Error bounds on the double occupancy of O1 in pyrylium

Pyrylium, C₅H₅O⁺, is the planar ring O–CH–CH–CH–CH–CH, numbered 1 to 6 in that order. The ring atoms lie on a circle in the yz plane, with z pointing from its centre to O1 and numbers increasing from +z towards +y, and outside bonds are radial. Its bonds, and their symmetric copies, are O1–C2 = 1.32, C2–C3 = 1.38, C3–C4 = 1.40 and C–H = 1.09 Å. Ĥ is the Coulomb Hamiltonian of 6 π electrons (36 more are frozen) in 6 orbitals: π₁² π₂² π₃² of Hartree–Fock (RHF) in cc-pVDZ, and the 3 virtual π combinations closest to the STO-3G space. Its rounded integrals define a finite-basis problem, not the continuum one. Energies are in mEh, with totals counted from E(RHF) = −266.866 Eh. The Fock levels are π₁ −881 (66% on O1), π₂ −646 (35% on C4), π₃ −579 (26% each on C2 and C6), π₄ −86 (37% on C4), π₅ 7 (26% each on C3 and C5) and π₆ 197 (27% on C4). Percentages are uncertified weights of orbitals on atoms and, below, of vectors in excitations i → a of the RHF determinant (only the largest are listed).

ψ is the lowest of 95 ¹A₁ states (in C₂v), and A is the double occupancy of O1, n↑n↓ in its atomic π orbital. Operators are projected on these states. Atomic orbitals are the valence STO-3G functions, projected on the active orbitals and Löwdin-orthogonalized. Enclose ⟨A⟩ in ψ from the means E, a and standard deviations σ, Δ of Ĥ, A in trial states φ: configuration interaction truncated by excitation rank. A sharp floor under the second level may be used. Bounds are rounded outwards. Widths are taken from the printed bounds; other table entries, intermediate steps and diagnostics use unrounded values.

As an exception, ratios quoted in the text come from the printed numbers. Bounds on sin θ are rounded up, and the worst-case cos θ down.

On the ¹A₁ states, verified factorizations give A₋ = 0 ≤ A ≤ A₊ = 1. The determinant's Δ² = 0.479² is 58% π₁ → π₄, 16% π₁ → π₆ and 12% π₂ → π₄, and its σ² = 224² is 14% π₃² → π₅², 12% π₂ π₃ → π₄ π₅ and 10% π₂ π₃ → π₅ π₆. The second ¹A₁ level (61% π₂ → π₄), rounded down, is β = 240. A verified Cholesky factorization of Ĥ − β plus a rank-one term proves that only ψ lies below it (this step needs the whole matrix, and is not timed below).

Write ψ = φ cos θ + χ sin θ, with χ ⊥ φ. Any admixture of levels above β adds to the spread of φ's energy, so (Temple, Eckart) tan θ ≤ σ/(β − E), which for CISD is 65.28/(240 + 57.0): at worst, sin θ = 0.2147 and cos θ = 0.9766. If B ⪰ 0 has mean b in φ, Cauchy–Schwarz gives ⟨B⟩ ≥ ⟨ψ|B|φ⟩²/b ≥ (b cos θ − Δ sin θ)²/b for a positive bracket (Weinhold). Here a = 0.583 and Δ = 0.4930. For B = A the bracket is 0.583×0.9766 − 0.4930×0.2147 = 0.464, so ⟨A⟩ ≥ 0.464²/0.583 ≈ 0.36. For B = 1 − A the bracket is 0.417×0.9766 − 0.4930×0.2147 = 0.301, so ⟨A⟩ ≤ 1 − 0.301²/0.417 ≈ 0.79.

The same steps for each trial state, with the milliseconds taken to find it, give:
φ | dimension | ms | E | σ | a | Δ | sin θ ≤ | lower | upper
RHF | 1 | <0.1 | 0.0 | 224 | 0.644 | 0.479 | 0.683 | 0.03 | A₊
CISD | 31 | 0.2 | −57.0 | 65.3 | 0.583 | 0.493 | 0.215 | 0.36 | 0.79
CISDT | 64 | 0.2 | −57.9 | 56.6 | 0.576 | 0.494 | 0.187 | 0.38 | 0.76
CISDTQ | 89 | 0.4 | −59.8 | 7.11 | 0.570 | 0.495 | 0.0238 | 0.546 | 0.594
CISDTQ5 | 94 | 0.4 | −59.8 | 5.78 | 0.570 | 0.495 | 0.0193 | 0.551 | 0.590

The RHF value, 0.6435, is first excluded by CISDTQ, and CISDTQ5 proves that correlation in this space lowers ⟨A⟩ by 0.053 to 0.093. The width at CISDTQ5 is 53% of 0.0732, the distance from RHF's 0.6435 to the uncertified true 0.5703.

Diagonalization (uncertified) gives E₀ = −59.83 and ⟨A⟩ = 0.5703, and locates the slack. For some of the trial states, the table compares the bound on sin θ that an exact E₀ would allow with the true value, and then shows what the error χ is made of and how much it changes ⟨A⟩:
φ | E − E₀ | Eckart's √((E − E₀)/(β − E₀)) | true sin θ | χ | unsigned cosine of χ and (A − a)φ | linear term, sin 2θ ⟨χ, Aφ⟩ | ⟨A⟩ − a
CISD | 2.9 | 0.098 | 0.048 | 49% quadruples | 0.26 | −0.012 | −0.013
CISDT | 1.9 | 0.080 | 0.036 | 90% quadruples | 0.15 | −0.0053 | −0.0057
CISDTQ | 0.020 | 0.0082 | 0.0029 | 49% 5-fold excitations | 0.066 | −0.00019 | −0.00019
CISDTQ5 | 0.012 | 0.0063 | 0.0020 | 98% 6-fold excitations | 0.034 | −6.8×10⁻⁵ | −7.1×10⁻⁵

At CISDT, the bound on sin θ is 5.2 times the truth: it allows for an error only 300 above E₀, while the root-mean-square excitation is 1580. For CISDT, (A − a)φ is 78% singles and χ mainly quadruples, and taking the two as parallel overstates the linear term 6.7-fold.

With CISDTQ5's sin θ ≤ 0.0193, the same quantity at some other places (* averaged over equivalent places) is bounded too:
place | range | RHF | a | Δ | lower | upper
C2* | [0, 1] | 0.168 | 0.126 | 0.233 | 0.116 | 0.135
C3* | [0, 1] | 0.261 | 0.185 | 0.275 | 0.174 | 0.196
C4 | [0, 1] | 0.128 | 0.091 | 0.288 | 0.080 | 0.103

This proves the order C4 < C2 < C3 < O1.